Dicke model of 10 qubits with a direct dipole coupling

N = 10 qubits with Pauli matrices X, Y, Z couple to an untruncated mode through q = a + a† and y = ΣXᵢ/√N. In units of a's quantum,
H = a†a + 0.5ΣZᵢ + qy + 0.25y².
Enclose the ground energy E over all spin sectors, and ⟨q²⟩.

Bounds are rounded outwards (lower ones down, upper ones up), and product states' energies are rounded up. Gaps come from the printed numbers.

With |A|² = A†A, a†a = |a − a†|²/4 + q²/4 − 1/2, so the commuting coordinates x = (q, y) have the potential xᵀKx/4, with K = [1, 2; 2, 1]. The qubits' splitting is Δ = 1. If their total spin were an oscillator (Holstein–Primakoff), the squared frequencies would be the eigenvalues of diag(1, 1)(K + diag(0, 1)), so z² − 3z − 2 = 0 and z ≈ −0.562, 3.56. A negative root means that ⟨X⟩ = 0 is unstable at large N, so there is no estimate. A product state with ⟨X⟩ = 0.947, and each mode in its best Gaussian state, gives E ≤ −8.3064. Ritz's method on 891 permutation-symmetric states about ⟨X⟩ = 0 gives E ≤ −8.3344, a gain of C ≈ 0.0280.

From below, subtract |A|²/4 for one operator A on each mode and each qubit, as if the ground state were a Gaussian in x.
For a: A = (a − a†) + 0.91q + 1.82y. Its commutator leaves (0.91 − 1)/2 = −0.045.
For a qubit: A = −icY + 1.74(X − y/√10) + (0.41q + 0.84y)/√10. Its own X has the weight 1.74 + (0.84 − 1.74)/10 = 1.65, so c = 1/1.65 ≈ 0.60606 makes the commutator supply 0.5Z. In the sum over the group, Σ(X − y/√N)² = N − y² and its cross terms cancel, so the group costs 10(c² + 1.74²)/4 ≤ 8.4873.
Let W's rows be the linear forms in x that end each A. What is left of K is
K + diag(0, 1.74²) − WᵀW = [0.0038, −0.0006; −0.0006, 0.0096].
That is positive semidefinite, with the nonzero pivots 0.0038, 0.0095, so E ≥ −0.045 − 8.4873 = −8.5323.

With more digits, and with parts of W left out:
restriction | lower bound | gap/C | time
no x in the mode's A (adiabatic) | −8.809 | 17 | 10 ms
W diagonal | −9.020 | 24 | 10 ms
no q in the qubits' A | −8.527 | 6.9 | 10 ms
no y in the mode's A | −8.802 | 17 | 10 ms
no restriction | −8.4714 | 4.9 | 10 ms

Re-optimized squares give H + 0.05q² ≥ −7.0194 and H − 0.05q² ≥ −10.7892. Subtracting E ≤ −8.3344 and dividing shows 26.3 ≤ ⟨q²⟩ ≤ 49.096 in the ground state, where a's vacuum has 1.

With one thing changed, and C taken afresh in each row:
change | product state's ⟨X⟩ | its energy | oscillator estimate | E | gap/C
mode–qubit couplings × 0.25 | 0 | −4.75000 | −4.81196 | [−4.81056, −4.81032] | 0.0040
× 0.5 | 0 | −4.75000 | −4.88197 | [−4.88276, −4.88204] | 0.0055
× 0.75 | 0.672 | −4.976 | unstable | [−5.278, −5.192] | 0.40
× 1.5 | 0.992 | −20.3084 | unstable | [−20.3781, −20.3125] | 16
× 2 | 0.998 | −37.6652 | unstable | [−37.7037, −37.6666] | 27
each N × 4 | 0.944 | −33.305 | unstable | [−33.467, −33.334] | 4.6
each N × 20 | 0.943 | −166.638 | unstable | [−166.799, −166.667] | 4.6